Weighted clusters for the spin-1/2 XXZ model on the ruby lattice, J = (1, 0.4), Δ = 1.5

Spins 1/2 sit on the infinite ruby lattice (3.4.6.4). Its 2D cell has six sites (A1 to A6), and A4(0,1) is A4 shifted by (0,1) cells. Each cell's twelve bonds form two symmetry classes:
class 1, J₁ = 1: A1–A3, A1–A6, A2–A4, A2–A5, A3–A6, A4–A5 (making triangles)
class 2, J₂ = 0.4: A1–A2, A1–A4(0,1), A2–A3(−1,0), A3–A5(0,1), A4–A6(−1,0), A5–A6 (making hexagons)
H = Σ J (SˣᵢSˣⱼ + SʸᵢSʸⱼ + Δ SᶻᵢSᶻⱼ) counts each bond once, with Δ = 1.5 and ħ = 1. Bound the ground-state energy per site, e.

Bounds are rounded outwards (lower ones down, upper ones up). Unless stated otherwise, gaps and percentages come from the printed numbers.

Let t₁, t₂ be the means of ⟨SˣSˣ + SʸSʸ⟩ over each class and z₁, z₂ those of ⟨SᶻSᶻ⟩ over each class. Then e = t₁ + 0.4 t₂ + 1.5 z₁ + 0.6 z₂. One bond splits by its total Sᶻ, with levels −0.875, 0.125, 0.375 in class 1; −0.35, 0.05, 0.15 in class 2. Term by term, e ≥ −0.875 − 0.35 = −1.2250.

Any state bounds e from above. These repeat a unit along the given cell vectors, perhaps with commuting or disjoint gates on top, so that interval arithmetic can evaluate them on the infinite lattice.
optimized unit | repeated by | e ≤
18 unentangled spins | (1,1) (1,−2) | −0.2892
18 spins with 36 commuting gates exp(−iθSᶻSᶻ), one a bond, in local axes | (1,1) (1,−2) | −0.3850
one 12-site and one 6-site cluster | (1,1) (1,−2) | −0.3916
one 12-site and one 6-site cluster joined by four 4-site and one 2-site gate | (1,1) (1,−2) | −0.4005

For Anderson's cluster bound, spread one cell's total couplings, 6 for t₁, 2.4 for t₂, 9 for z₁ and 3.6 for z₂, over the matching terms in a cluster, to make an operator W. Averaged over its symmetry copies, ⟨W⟩ = 6e in the ground state, so e ≥ λ/6 for its lowest eigenvalue λ. The weights can be tuned, and other terms added with weights that cancel over equivalent places, since neither changes that average. These are six of 50 clusters tried with tuned weights, each the best trade-off of bound and simplicity in its size range, except V, picked as a weaker contrast:
I, A1 with its four neighbours: A1, A3, A6, A2, A4(0,1)
II, A1 with two of its four neighbours and five further sites: A1, A3, A6, A2(1,0), A4(1,0), A5(1,0), A5, A5(0,1)
III, a square with its six neighbours: A1, A2, A5, A6, A3, A4, A3(−1,0), A3(0,−1), A4(1,0), A4(0,1)
IV, A1 with its four neighbours and seven further sites: A1, A2, A4(0,1), A3(−1,0), A6(−1,1), A5(−1,1), A3, A6, A5, A5(0,1), A4, A2(0,1)
V, a class-1 triangle with its six neighbours and three further sites: A1, A3, A6, A2, A5, A2(1,0), A4(1,0), A4(0,1), A5(0,1), A4, A2(0,1), A5(1,0)
VI, A1 with its four neighbours and nine further sites: A1, A2, A4(0,1), A3(−1,0), A6(−1,1), A5(−1,1), A3, A6, A5, A5(0,1), A4, A2(0,1), A2(1,0), A4(1,0)

The table has certified lower bounds on e, with the number of free weights in brackets. The gap is from a row's best bound to the best trial state's energy, relative to that energy's magnitude, 0.4005.
cluster | sites | bonds by class | equal weights | tuned weights | added pair terms | added four-site terms | gap | seconds
I | 5 | 3+2 | −0.5268 | −0.4535 (2) | none free | none free | 13% | 0.1
II | 8 | 6+4 | −0.4651 | −0.4476 (8) | −0.4468 (14) | −0.4453 (68) | 11% | 1
III | 10 | 6+6 | −0.4693 | −0.4443 (4) | −0.4438 (8) | not run | 11% | 0.9
IV | 12 | 9+8 | −0.4721 | −0.4374 (14) | −0.4335 (46) | not run | 8.2% | 5
V | 12 | 12+6 | −0.4536 | −0.4399 (4) | −0.4386 (6) | not run | 9.5% | 1
VI | 14 | 10+10 | −0.5025 | −0.4304 (18) | −0.4268 (66) | not run | 6.6% | 32
On VI, tuned weights close 71% of the gap from −0.5025 and added pair terms 3.5%.

Number the sites of IV from 1 to 12. Each row's terms share its weight evenly.
for | terms | equal weight | mean in a ground state of that W | tuned weight
t₁ | 1–7, 1–8 | 4/3 | −0.074 | 1.991
t₁ | 2–9, 3–10 | 4/3 | −0.019 | 1.327
t₁ | 2–11, 3–12 | 4/3 | −0.060 | 1.297
t₁ | 7–8 | 2/3 | −0.325 | 0.655
t₁ | 9–11, 10–12 | 4/3 | −0.405 | 0.73
t₂ | 1–2, 1–3 | 0.6 | −0.248 | 1.573
t₂ | 2–4, 3–5 | 0.6 | −0.274 | 0.732
t₂ | 4–6, 5–6 | 0.6 | −0.288 | 0
t₂ | 7–10, 8–9 | 0.6 | −0.176 | 0.095
z₁ | 1–7, 1–8 | 2 | −0.039 | 2.439
z₁ | 2–9, 3–10 | 2 | −0.011 | 1.935
z₁ | 2–11, 3–12 | 2 | −0.030 | 1.94
z₁ | 7–8 | 1 | −0.167 | 1.063
z₁ | 9–11, 10–12 | 2 | −0.206 | 1.623
z₂ | 1–2, 1–3 | 0.9 | −0.155 | 2.437
z₂ | 2–4, 3–5 | 0.9 | −0.169 | 0.818
z₂ | 4–6, 5–6 | 0.9 | −0.176 | 0
z₂ | 7–10, 8–9 | 0.9 | −0.101 | 0.345
Equal weights let t₁ be −0.405 on 9–11 but −0.019 on the equivalent 2–9. Tuning gives these two terms the weights 0.37 and 0.66, and both means become −0.149 in a mixture of the tuned W's lowest states. For total Sᶻ = 0, 1, 2, 3, 4, W's lowest levels are −2.6241, −2.6241, −2.6240, −2.4932, −1.2764, and no other sector goes below the least of them. With these rounded weights, interval Cholesky factorization proves W ≥ −2.6242, so e ≥ −0.4374.

That optimum still tells apart operators that the lattice makes equivalent. Added terms equalize the sets (a), (b) and (c) in turn, each the best of up to four tried, using ten of the 32 further free weights.
set | added terms | mean just before its turn | weight
(a) | SˣSˣ + SʸSʸ on 1–11, 1–12 | 0.054 | −0.04
(a) | SˣSˣ + SʸSʸ on 2–7, 3–8 | 0.057 | 0.28
(a) | SˣSˣ + SʸSʸ on 4–9, 5–10 | 0.060 | 0.15
(a) | SˣSˣ + SʸSʸ on 7–9, 8–10 | 0.028 | −0.22
(a) | SˣSˣ + SʸSʸ on 7–12, 8–11 | 0.026 | −0.17
(b) | Sᶻ₁Sᶻ₁₁, Sᶻ₁Sᶻ₁₂ | 0.042 | 0.18
(b) | Sᶻ₂Sᶻ₇, Sᶻ₃Sᶻ₈ | 0.044 | 0.25
(b) | Sᶻ₄Sᶻ₉, Sᶻ₅Sᶻ₁₀ | 0.048 | 0.12
(b) | Sᶻ₇Sᶻ₉, Sᶻ₈Sᶻ₁₀ | 0.024 | −0.27
(b) | Sᶻ₈Sᶻ₁₁, Sᶻ₇Sᶻ₁₂ | 0.026 | −0.28
(c) | SˣSˣ + SʸSʸ on 1–9, 1–10 | 0.059 | −0.28
(c) | SˣSˣ + SʸSʸ on 2–8, 3–7 | 0.070 | 0.09
(c) | SˣSˣ + SʸSʸ on 4–11, 5–12 | 0.088 | 0.19
The 18 earlier weights are now 2.15, 1.25, 1.36, 0.6, 0.64, 1.58, 0.84, 0, −0.02, 2.74, 1.98, 1.97, 0.88, 1.43, 2.85, 0.65, 0, 0.1. With this rounding, W ≥ −2.6144, so e ≥ −0.4358, a gain of 0.0016. With unrounded weights, the three steps bring 31%, 38% and 31% of the gain. The table's −0.4335 comes from a separate certificate, with all 46 free weights tuned to seven decimals.

The best lower bound is the table's entry for VI with added pair terms, whose certificate isn't printed. So −0.4268 ≤ e ≤ −0.4005, which is 0.1113 to 0.1376 below the unentangled state's −0.2892. Diagonalizing 12 sites with periods (1,0) (1,−2) gives an uncertified −0.4128.
uncertified mean | optimum of cluster VI | best trial state | difference × coefficient in e
t₁ | −0.1475 | −0.1396 | 0.0079
t₂ | −0.1990 | −0.1444 | 0.0218
z₁ | −0.0800 | −0.0799 | 0.0002
z₂ | −0.1327 | −0.1389 | −0.0037
The last column adds up to 0.0262, which differs from cluster VI's gap of 0.0263 owing to rounding.

Retuning cluster IV, without added terms, at other values of Δ gives these bounds, beside its uncertified means:
Δ | e ≥ | t₁ | t₂ | z₁ | z₂
0 | −0.2648 | −0.15 | −0.29 | −0.06 | −0.07
0.5 | −0.3140 | −0.16 | −0.26 | −0.07 | −0.10
1 | −0.3727 | −0.15 | −0.24 | −0.08 | −0.12
2 | −0.5063 | −0.14 | −0.20 | −0.08 | −0.15
2.5 | −0.5788 | −0.13 | −0.19 | −0.08 | −0.17
3.5 | −0.7327 | −0.11 | −0.16 | −0.08 | −0.19
Used as a trial state at another Δ, the original ground state has energy e + (z₁ + 0.4 z₂)(Δ − 1.5), which can't be below that row's bound. Since e ≤ −0.4005, Δ = 3.5 gives z₁ + 0.4 z₂ ≥ (−0.7327 + 0.4005)/2 ≥ −0.167 and Δ = 0 gives z₁ + 0.4 z₂ ≤ (−0.2648 + 0.4005)/(−1.5) ≤ −0.090.